Stability against breakup of charges (−1, −1, −1, +3) of masses (5, 5, 1.5, 1)

Four point charges move in continuous three-dimensional space, with H = Σ pᵢ²/2mᵢ + Σᵢ<ⱼ qᵢqⱼ/rᵢⱼ and ħ = 1. Particles 1 to 4 have charges −1, −1, −1, +3 and masses 5, 5, 1.5, 1. E is the bottom of the spectrum, at zero total momentum, with identical particles symmetric in space. Labels such as 14 name groups of particles. Is there a bound state, and by how much?

All bounds are rounded outwards (lower ones down, upper ones up). Percentages come from the printed numbers and, except the first trial function's, are rounded down.

By the HVZ theorem the continuum starts at the lowest breakup into two fragments. A trial energy proves binding only against lower bounds on those. A fragment with no attraction counts as 0, and a pair with attraction −g/r and ν = 1/mᵢ + 1/mⱼ has −g²/(2ν). Triples are bounded below by a verified local energy (Barta) or by their pairs. Upper bounds come from Gaussians or from their own breakups. Rounded outwards:
14, 24: g = 3, ν = 1.2, energy −3.75
34: g = 3, ν = 5/3, energy −2.7
124: [−6.8822, −6.8720], at least 83% below its pair 14
134, 234: [−5.6679, −5.6568], at least 50% below its pair 14

The breakups, up to symmetry, are:
fragments | their charges | energy
124 + 3 | +1, −1 | [−6.8822, −6.8720]
134 + 2 | +1, −1 | [−5.6679, −5.6568]
13 + 24 | −2, +2 | −3.75
12 + 34 | −2, +2 | −2.7
123 + 4 | −3, +3 | 0
The lowest is 124 + 3. If the lowest breakup has oppositely charged fragments, their 1/r tail binds them. Here every breakup is of that type. So the system is bound whatever a trial function gives.

A first trial function is exp(−Σ aᵢⱼrᵢⱼ²), with a₁₄ = a₂₄ = 1.3, a₃₄ = 0.19 and the rest zero. Its kinetic energy is (3/2)Σaν ≈ (3/2)(2 × 1.3 × 1.2 + 0.19 × 5/3) ≈ 5.16. Each ⟨1/r⟩ is √(8/(πΩ)), where Ω is the pair's resistance in a network of conductances aᵢⱼ: Ω₁₂ = 1.538, Ω₁₃ = Ω₂₃ = 6.032, Ω₁₄ = Ω₂₄ = 0.7692, Ω₃₄ = 5.263. The potential energy is 1.287 + 2 × 0.6497 − 6 × 1.819 − 3 × 0.6956 ≈ −10.41. The total, about −5.25, is 24% short of −6.8822.

Sums of such Gaussians, symmetrized and with every aᵢⱼ locally optimized as a random search adds terms, under a growing cap on their widths, give in ball arithmetic the upper bounds U. Margins are relative, and rounded down.
Gaussians | U | margin below −6.8822 | below −6.8720 (no proof) | seconds
1 | −6.63 | −3.67% | −3.53% | 0.04
3 | −7.36 | 6.94% | 7.10% | 0.1
8 | −7.55 | 9.70% | 9.86% | 0.5
20 | −7.6047 | 10.4% | 10.6% | 1.5
60 | −7.6127 | 10.6% | 10.7% | 4.1
200 | −7.6132 | 10.6% | 10.7% | 17

U first passes −6.8822 with three Gaussians. The system is bound, by at least 0.731. A separate splitting of H into triples gives E ≥ −7.916, so the binding energy is at most 1.05.

In the last trial state (⟨1/r⟩ is rounded so as to raise the energy, and ⟨r⟩ is uncertified):
pairs | qᵢqⱼ | ⟨1/r⟩ | ⟨r⟩ | ⟨r⟩ of the pair alone
12 | +1 | 1.9187 | 0.667 | –
13, 23 | +1 | 1.1478 | 1.18 | –
14, 24 | −3 | 2.5582 | 0.577 | 0.600
34 | −3 | 1.3637 | 1.12 | 0.833